Frustrating spins 1 and 2 on a triangle with a dangling site on each vertex

Sites 1, 2, 3 have spin s = 1; sites 4, 5, 6 have spin s = 2. H = Σ J Sᵢ·Sⱼ over 6 bonds:
J = 2 on 1–4, 2–5, 3–6
J = 1 on 1–3, 2–3
J = x on 1–2
As x rises from 0, bound the first point x* at which the ground state's total spin changes.

Bounds are rounded outwards (lower ones down, upper ones up), and the intercepts and slopes of the states' lines are rounded up. Percentages come from the printed bounds.

Write H = A + xB. For x ≤ 0, Lieb–Mattis applies to the sublattices {1,2,6} and {3,4,5}, of spins 2×1 + 2 = 4 and 1 + 2×2 = 5, so S = 1. Let E be the lowest energy with S = 1, and F that of the other 9 sectors. Certified diagonalization (<0.1 s) gives, at x = 0:
S | multiplets | energy ≥ | slope ⟨B⟩ ≤
0 | 24 | −18.844 | 0.001
1 | 66 | −19.142 | 0.453
2 | 90 | −18.771 | 0.416
3 | 93 | −18.117 | 0.327
4 | 78 | −15.642 | 0.603
The 5 sectors left out have energy ≥ −11.953.

Split B into solvable pieces:
  S₁·S₂ ≥ −1×(1 + 1) = −2
So B ≥ −2. By Weyl, F ≥ −18.844 − 2x while E's state at x = 0 gives E ≤ −19.141 + 0.453x, so x* ≥ 0.297/2.453 ≥ 0.121.

E and F are concave, so they lie above their chords and below their states' lines ⟨A⟩ + x⟨B⟩. The spin holds while one of E's lines is under F's chords, and has changed once one of F's lines is under E's chords. A coarse scan first finds the spin changed at x = 1, so start there.
x = 1: E ≥ −18.894 with line −18.405 − 0.488x, and F ≥ −19.06 (S = 0) with line −18.623 − 0.436x.
  −19.141 + 0.453x minus F's chord is −0.297 at 0 and 0.372 at 1, so x* ≥ 1×0.297/0.669 ≥ 0.44.
  −18.623 − 0.436x minus E's chord is 0.519 at 0 and −0.165 at 1, so x* ≤ 1×0.519/0.684 ≤ 0.76.
x = 0.6: E ≥ −18.936 with line −19.066 + 0.218x, and F ≥ −18.921 (S = 0) with line −18.764 − 0.259x.
  [0, 0.6] is safe: at worst, at 0.6, −18.935 < −18.921.
  −19.066 + 0.218x minus F's chord is −0.0142 at 0.6 and 0.212 at 1, so x* ≥ 0.6 + 0.4×0.0142/0.2262 ≥ 0.625.
  −18.764 − 0.259x minus E's chord is 0.0166 at 0.6 and −0.129 at 1, so x* ≤ 0.6 + 0.4×0.0166/0.1456 ≤ 0.646.
x = 0.65: E ≥ −18.9257 with line −19.0518 + 0.1943x, and F ≥ −18.934 (S = 0) with line −18.7508 − 0.2816x.
  −19.0518 + 0.1943x minus F's chord is −0.01422 at 0.6 and 0.008495 at 0.65, so x* ≥ 0.6 + 0.05×0.01422/0.022715 ≥ 0.6313.
  −18.7508 − 0.2816x minus E's chord is 0.01624 at 0.6 and −0.00814 at 0.65, so x* ≤ 0.6 + 0.05×0.01624/0.02438 ≤ 0.6334.
x = 0.632: E ≥ −18.9292 with line −19.0573 + 0.2029x, and F ≥ −18.929 (S = 0) with line −18.756 − 0.2736x.
  [0.6, 0.632] is safe: at worst, at 0.632, −18.92906 < −18.92900.
  −19.0573 + 0.2029x minus F's chord is −0.0000672 at 0.632 and 0.008585 at 0.65, so x* ≥ 0.632 + 0.018×0.0000672/0.0086522 ≥ 0.6321.
  −18.756 − 0.2736x minus E's chord is 0.0002848 at 0.632 and −0.00814 at 0.65, so x* ≤ 0.632 + 0.018×0.0002848/0.0084248 ≤ 0.6327.

So 0.6321 ≤ x* ≤ 0.6327. The width is 0.095% of the lower end, and Weyl's bound reached 19% of that end. To first order in x, S = 0 would cross at (−18.844 + 19.142)/(0.453 − 0.001) ≈ 0.659. Classical spins start to cant near 0.500. Further diagonalization finds a ground state with S = 0 at x = 0.634, 1 and 1.5; S = 1 at x = 2, 3, 5 and 10.